Be³⁺ at 0.5 bohr from a hard wall, in an electric field of 0.25, m = 1: a lower bound from the local energy, built term by term

An electron moves at distance r from a nucleus of charge 4 fixed at the origin. An electric field of 0.25 is parallel to z. A hard wall confines it to z ≥ −0.5. E is the lowest level with angular momentum 1 about the z axis. In atomic units
  H = −∇²/2 + V, with V = z/4 − 4/r.
A large variational calculation gives E ≈ −1.19494 (computed). The task is to prove a lower bound without a basis set.

The configurations are |z| ≤ r with z ≥ −0.5. The lowest state is unique and has no nodes beyond those that its symmetry forces, so it is χ times a function of r and z, where χ = x + iy. As ∇²χ = 0, ∇²(χf) = χΔf, where Δf = ∇²f + 2∇χ·∇f/χ. Then
  |∇r|² = 1, |∇z|² = 1, ∇r·∇z = z/r, Δr = 4/r, Δz = 0.

The local energy of φ = χ exp(−S) is
  W = Hφ/φ = V + ΔS/2 − |∇S|²/2.
For any state ψ of this form, integration by parts gives ⟨ψ|H − W|ψ⟩ = ∫|∇ψ − ψ∇φ/φ|²/2 ≥ 0, so E ≥ inf W (Barta's inequality). Here S must be finite inside the region. It may have cusps, but no kink across a surface, which would add a delta function to W. W is concave in the coefficients of S, so optimizing them is a convex problem with one constraint for each configuration, and only a few constraints are active. Adding a multiple of f to S changes W at the rate Δf/2 − ∇S·∇f. It can raise the best bound by at most its coefficient times the sum of these rates, weighted by the active constraints' Lagrange multipliers. Limits are for ε → 0⁺. Where W diverges, the constraint is that its leading coefficient is not negative, and the rates are those of that coefficient. The rates use the printed coefficients. Multipliers and optimized values are only computed. The multipliers add up to 1, apart from those where W diverges, and negligible ones are left out. “Proved” means that W ≥ the bound, with its denominators cleared, was verified rigorously for all configurations by Bernstein subdivision. Proved bounds are rounded down, and the gaps and their percentages come from the bounds and E as printed.

Start with S = αr + βz + γ ln(0.5 + z), for which
  W = 2(α − 2)/r − α²/2 + z/4 − γ/(2(0.5 + z)²) − (β + γ/(0.5 + z))²/2 − αz(β + γ/(0.5 + z))/r.
With γ = −0.3, β = 0.25 and α = 2.05, E ≥ −1.84 is proved, which leaves a gap of 0.65 to the computed E.
At the optimum, the active constraints are:
  (1) r = 1/ε + 0.5, z = 0.5 (far away, at 90° to +z): W → −α²/2 − β²/2 − βγ − γ²/2 − γ/2 + 1/8, multiplier 0.58
  (2) r = 1.3, z = 1.3 (along +z): multiplier 0.24
  (3) r = 0.2, z = −0.2 (along −z): multiplier 0.18
Constraint (1) lies on r = 1/ε + z, where
  W → −α²/2 + z/4 − γ/(2(0.5 + z)²) − (β + γ/(0.5 + z))²/2.

Each new term comes from a scan of simple ones, with constants sized from the variational wave function. Every candidate in turn is added, with all the coefficients roughly optimized, and one is picked by how much of the gap it closes, with a penalty for a long Δf. The other candidates shown are sampled afterwards, favouring those that gain, but leaving out any that beat it or nearly tie. Pairs of the candidates shown are tried too, though some may be skipped. A pair is kept only if it looks clearly better than those tried that include the term picked and have no tiny coefficient. The search also tries dropping a term that it added earlier, or changing any constant in it. These tries are reported only when they are adopted.

Round 1. About 40 candidates are tried for a term δf, including these:
  f = ln(0.5 + r² − z²), Δf = 8/(0.5 + r² − z²) − 4r²/(0.5 + r² − z²)² + 4z²/(0.5 + r² − z²)².
  f = ln(0.5 + r + z), Δf = 4/(r(0.5 + r + z)) − 2/(0.5 + r + z)² − 2z/(r(0.5 + r + z)²).
  f = z/(1 + r)², Δf = 6z/(1 + r)⁴ − 12z/(r(1 + r)³).
  f = z/(2 + r²), Δf = 8r²z/(2 + r²)³ − 14z/(2 + r²)².
  f = ln(0.5 + r), Δf = 4/(r(0.5 + r)) − 1/(0.5 + r)².
  f = z/(1 + r²), Δf = 8r²z/(1 + r²)³ − 14z/(1 + r²)².
With all the coefficients optimized again:
  f | rates at (1), (2), (3) | weighted sum | best δ | bound
  ln(0.5 + r² − z²) | 0, 8, 8 | 3.4 | 0.12 | −1.76
  ln(0.5 + r + z) | 0, −1.1, 20 | 3.3 | 0.45 | −1.37
  z/(1 + r)² | 0, −0.30, 4.5 | 0.74 | 0.27 | −1.69
  z/(2 + r²) | 0, −0.54, 1.7 | 0.18 | 0.28 | −1.80
  ln(0.5 + r) | 0, −0.48, 9.3 | 1.6 | 0.46 | −1.63
  z/(1 + r²) | 0, −0.60, 3.8 | 0.54 | 0.17 | −1.78
Keep ln(0.5 + r + z), so that S = αr + βz + γ ln(0.5 + z) + δ ln(0.5 + r + z).
With δ = 0.4, γ = −0.7, β = 0.1 and α = 1.74, E ≥ −1.374 is proved, which leaves a gap of 0.18.
At the optimum, the active constraints are:
  (1) r = 1.13, z = 0.4 (at 69° to +z): multiplier 0.92
  (2) r = 0.8, z = 0.8 (along +z): multiplier 0.04
  (3) r = 0.36, z = −0.36 (along −z): multiplier 0.04
Constraint (2) lies on r = z, where
  W = 2(α − 2)/z + z/4 + 2δ/(z(0.5 + 2z)) − 2δ/(0.5 + 2z)² − γ/(2(0.5 + z)²) − (α + β + 2δ/(0.5 + 2z) + γ/(0.5 + z))²/2.

Round 2. About 35 candidates are tried for a term ηf, including these:
  f = ln(10 + r²), Δf = 10/(10 + r²) − 4r²/(10 + r²)².
  f = z²/(0.5 + r)², Δf = 2/(0.5 + r)² − 16z²/(r(0.5 + r)³) + 6z²/(0.5 + r)⁴.
  f = ln(2 + r + z), Δf = 4/(r(2 + r + z)) − 2/(2 + r + z)² − 2z/(r(2 + r + z)²).
  f = ln(5 + r² − z²), Δf = 8/(5 + r² − z²) − 4r²/(5 + r² − z²)² + 4z²/(5 + r² − z²)².
Two more from the sample are left out, because their weighted sums of rates are unreliable.
With all the coefficients optimized again:
  f | rates at (1), (2), (3) | weighted sum | best η | bound
  ln(10 + r²) | 0.069, 0.21, 0.019 | 0.073 | 0.38 | −1.348
  z²/(0.5 + r)² | 0.25, −2.3, −6.2 | −0.11 | −0.25 | −1.364
  ln(2 + r + z) | −0.17, −0.39, 2.8 | −0.06 | −0.91 | −1.325
  ln(5 + r² − z²) | −0.032, 0.8, 0.8 | 0.035 | 0.29 | −1.363
Keep ln(2 + r + z), so that S = αr + βz + γ ln(0.5 + z) + δ ln(0.5 + r + z) + η ln(2 + r + z).
With η = −0.9, δ = 0.7, γ = −0.77, β = 0.25 and α = 1.84, E ≥ −1.328 is proved, which leaves a gap of 0.13.
At the optimum, the active constraints are:
  (1) r = 0.96, z = 0.21 (at 77° to +z): multiplier 0.57
  (2) r = 0.81, z = 0.81 (along +z): multiplier 0.24
  (3) r = 1/ε + 0.7, z = 0.7 (far away, at 90° to +z): W → −α²/2 − β²/2 − 5βγ/6 − 25γ²/72 − 25γ/72 + 7/40, multiplier 0.16
  (4) r = 0.37, z = −0.37 (along −z): multiplier 0.03
Constraint (4) lies on r = −z, where
  W = −(2α + 4δ + η − 4)/z + z/4 − γ/(2(0.5 + z)²) − (α − β − γ/(0.5 + z))²/2.

Round 3. About 35 candidates are tried for a term ζf, including these:
  f = z/(1 + r), Δf = 2z/(1 + r)³ − 6z/(r(1 + r)²).
  f = z/(5 + r), Δf = 2z/(5 + r)³ − 6z/(r(5 + r)²).
  f = z/(5 + r)², Δf = 6z/(5 + r)⁴ − 12z/(r(5 + r)³).
  f = r² − z², Δf = 8. It makes ε²W → −2ζ² at r = 1/ε, z = 0, so ζ = 0.
  f = ln(2 + r² − z²), Δf = 8/(2 + r² − z²) − 4r²/(2 + r² − z²)² + 4z²/(2 + r² − z²)².
  f = ln(2 + r²), Δf = 10/(2 + r²) − 4r²/(2 + r²)².
With all the coefficients optimized again:
  f | rates at (1), (2), (3), (4) | weighted sum | best ζ | bound
  z/(1 + r) | 0.093, −1.3, 0, 5.5 | −0.094 | −0.092 | −1.319
  z/(5 + r) | 0.038, −0.33, 0, 1.4 | −0.016 | −0.80 | −1.314
  z/(5 + r)² | 0.0054, −0.064, 0, 0.26 | −0.0045 | −2.5 | −1.316
  ln(2 + r² − z²) | −0.077, 2, 0, 2 | 0.50 | 0.091 | −1.305
  ln(2 + r²) | 0.30, 0.68, 0, −0.32 | 0.32 | 0.24 | −1.287
Keep ln(2 + r²), so that S = αr + βz + γ ln(0.5 + z) + δ ln(0.5 + r + z) + η ln(2 + r + z) + ζ ln(2 + r²).
With ζ = 0.23, η = −1.6, δ = 0.9, γ = −0.808, β = 0.366 and α = 1.778, E ≥ −1.29 is proved, which leaves a gap of 0.095.
At the optimum, the active constraints are:
  (1) r = 1.79, z = 0.54 (at 72° to +z): multiplier 0.4
  (2) r = 0.86, z = −0.01 (at 91° to +z): multiplier 0.32
  (3) r = 1.6, z = 1.6 (along +z): multiplier 0.16
  (4) r = 0.45, z = 0.45 (along +z): multiplier 0.11
  (5) r = 0.39, z = −0.39 (along −z): multiplier 0.01

Round 4. About 35 candidates are tried for a term κf, including these:
  f = z²/(0.5 + r)².
  f = ln(0.5 + r² − z²).
  f = z/(0.5 + r)², Δf = 6z/(0.5 + r)⁴ − 12z/(r(0.5 + r)³).
  f = r², Δf = 10. It makes ε²W → −2κ² at r = 1/ε, z = 0, so κ = 0.
  f = ln(2 + r² − z²).
  f = z/(10 + r²), Δf = 8r²z/(10 + r²)³ − 14z/(10 + r²)².
One more from the sample is left out, because its weighted sum of rates is unreliable.
With all the coefficients optimized again:
  f | rates at (1), (2), (3), (4), (5) | weighted sum | best κ | bound
  z²/(0.5 + r)² | 0.18, 0.53, −1.1, −3.2, −7.3 | −0.36 | −0.038 | −1.280
  ln(0.5 + r² − z²) | −1.1, −0.55, 8, 8, 8 | 1.6 | 0.011 | −1.284
  z/(0.5 + r)² | 0.045, 0.65, −0.19, −5.4, 8.0 | −0.32 | −0.070 | −1.277
  ln(2 + r² − z²) | −0.68, −0.0099, 2, 2, 2 | 0.28 | 0.0068 | −1.286
  z/(10 + r²) | −0.00736, 0.112, −0.147, −0.178, 0.871 | −0.0015 | no gain (meaning under about 1% of what is left to gain)
Keep z/(0.5 + r)², so that S = αr + βz + γ ln(0.5 + z) + δ ln(0.5 + r + z) + η ln(2 + r + z) + ζ ln(2 + r²) + κz/(0.5 + r)².
With κ = −0.07, ζ = 0.6, η = −2, δ = 1.17, γ = −0.86, β = 0.4 and α = 1.48, E ≥ −1.281 is proved, which leaves a gap of 0.086.
At the optimum, the active constraints are:
  (1) r = 1.46, z = 0.33 (at 77° to +z): multiplier 0.48
  (2) r = 1.6, z = 1.6 (along +z): multiplier 0.23
  (3) r = 0.8, z = −0.016 (at 91° to +z): multiplier 0.19
  (4) r = 0.46, z = 0.25 (at 57° to +z): multiplier 0.09
  (5) r = 0.4, z = −0.4 (along −z): multiplier 0.01

Round 5. About 30 candidates are tried for a term νf, including these:
  f = z/(1 + r)².
  f = ln(5 + r² − z²).
  f = ln(0.5 + r).
  f = z/(0.5 + r), Δf = 2z/(0.5 + r)³ − 6z/(r(0.5 + r)²).
  f = z/(1 + r²).
  f = ln(10 + r²).
  f = r²/(5 + r), Δf = 10/(5 + r) − 8r/(5 + r)² + 2r²/(5 + r)³.
With all the coefficients optimized again:
  f | rates at (1), (2), (3), (4), (5) | weighted sum | best ν | bound
  z/(1 + r)² | 0.053, −0.18, 0.40, −0.84, 4.0 | 0.024 | 1.1 | −1.265
  ln(5 + r² − z²) | −0.26, 0.8, 0.092, 0.51, 0.8 | 0.13 | 0.029 | −1.275
  ln(0.5 + r) | −0.32, −0.36, 0.043, 2.2, −6.1 | −0.091 | −0.23 | −1.267
  z/(0.5 + r) | 0.14, −0.71, 0.98, −1.5, 9.3 | 0.048 | 0.40 | −1.269
  z/(1 + r²) | 0.10, −0.30, 0.78, −1.2, 8.1 | 0.10 | 0.27 | −1.263
  ln(10 + r²) | −0.036, −0.084, 0.15, 0.33, −0.29 | 0.019 | 0.33 | −1.273
  r²/(5 + r) | −0.056, −0.13, 0.24, 0.58, −0.54 | 0.036 | 0.25 | −1.271
Keep z/(1 + r²), so that S = αr + βz + γ ln(0.5 + z) + δ ln(0.5 + r + z) + η ln(2 + r + z) + ζ ln(2 + r²) + κz/(0.5 + r)² + νz/(1 + r²).
With ν = 0.3, κ = −0.22, ζ = 0.6, η = −2.5, δ = 1.2, γ = −0.862, β = 0.446 and α = 1.625, E ≥ −1.266 is proved, which leaves a gap of 0.071.
At the optimum, the active constraints are:
  (1) r = 1.53, z = 0.14 (at 85° to +z): multiplier 0.47
  (2) r = 1.64, z = 1.64 (along +z): multiplier 0.24
  (3) r = 0.56, z = 0.11 (at 79° to +z): multiplier 0.2
  (4) r = 0.8, z = 0.8 (along +z): multiplier 0.08
  (5) r = 0.4, z = −0.4 (along −z): multiplier 0.01

Round 6. About 25 candidates are tried for a term τf, including these:
  f = z²/(1 + r)², Δf = 2/(1 + r)² − 16z²/(r(1 + r)³) + 6z²/(1 + r)⁴.
  f = ln(0.5 + r² − z²).
  f = r²/(5 + r).
  f = z³/(0.5 + r)², Δf = 6z/(0.5 + r)² − 20z³/(r(0.5 + r)³) + 6z³/(0.5 + r)⁴.
  f = z³/(1 + r)³, Δf = 6z/(1 + r)³ − 30z³/(r(1 + r)⁴) + 12z³/(1 + r)⁵.
With all the coefficients optimized again:
  f | rates at (1), (2), (3), (4), (5) | weighted sum | best τ | bound
  z²/(1 + r)² | 0.19, −0.72, 0.42, −1.0, −3.4 | −0.11 | −0.13 | −1.256
  ln(0.5 + r² − z²) | −1.2, 8, 1.3, 8, 8 | 2.3 | 0.032 | −1.250
  r²/(5 + r) | −0.12, −0.15, 0.47, 0.36, −0.54 | 0.025 | 0.22 | −1.260
  z³/(0.5 + r)² | 0.11, −2.6, 0.30, −2.0, 4.5 | −0.63 | −0.028 | −1.252
  z³/(1 + r)³ | 0.029, −0.65, 0.087, −0.63, 1.3 | −0.16 | −0.11 | −1.252
Keep ln(0.5 + r² − z²), so that S = αr + βz + γ ln(0.5 + z) + δ ln(0.5 + r + z) + η ln(2 + r + z) + ζ ln(2 + r²) + κz/(0.5 + r)² + νz/(1 + r²) + τ ln(0.5 + r² − z²).
With τ = 0.03, ν = 0.5, κ = −0.33, ζ = 0.7, η = −2.9, δ = 1.28, γ = −0.89, β = 0.52 and α = 1.607, E ≥ −1.253 is proved, which leaves a gap of 0.058.

In all, S = 1.607r + 0.52z − 0.89 ln(0.5 + z) + 1.28 ln(0.5 + r + z) − 2.9 ln(2 + r + z) + 0.7 ln(2 + r²) − 0.33z/(0.5 + r)² + 0.5z/(1 + r²) + 0.03 ln(0.5 + r² − z²)
gives E ≥ −1.253. The gap is 9.0% of the first one. Optimized, all the terms give −1.250, and leaving out one that was added earlier would give:
  without ln(0.5 + r + z): −1.42
  without ln(2 + r + z): −1.335
  without ln(2 + r²): −1.310
  without z/(0.5 + r)²: −1.280
  without z/(1 + r²): −1.275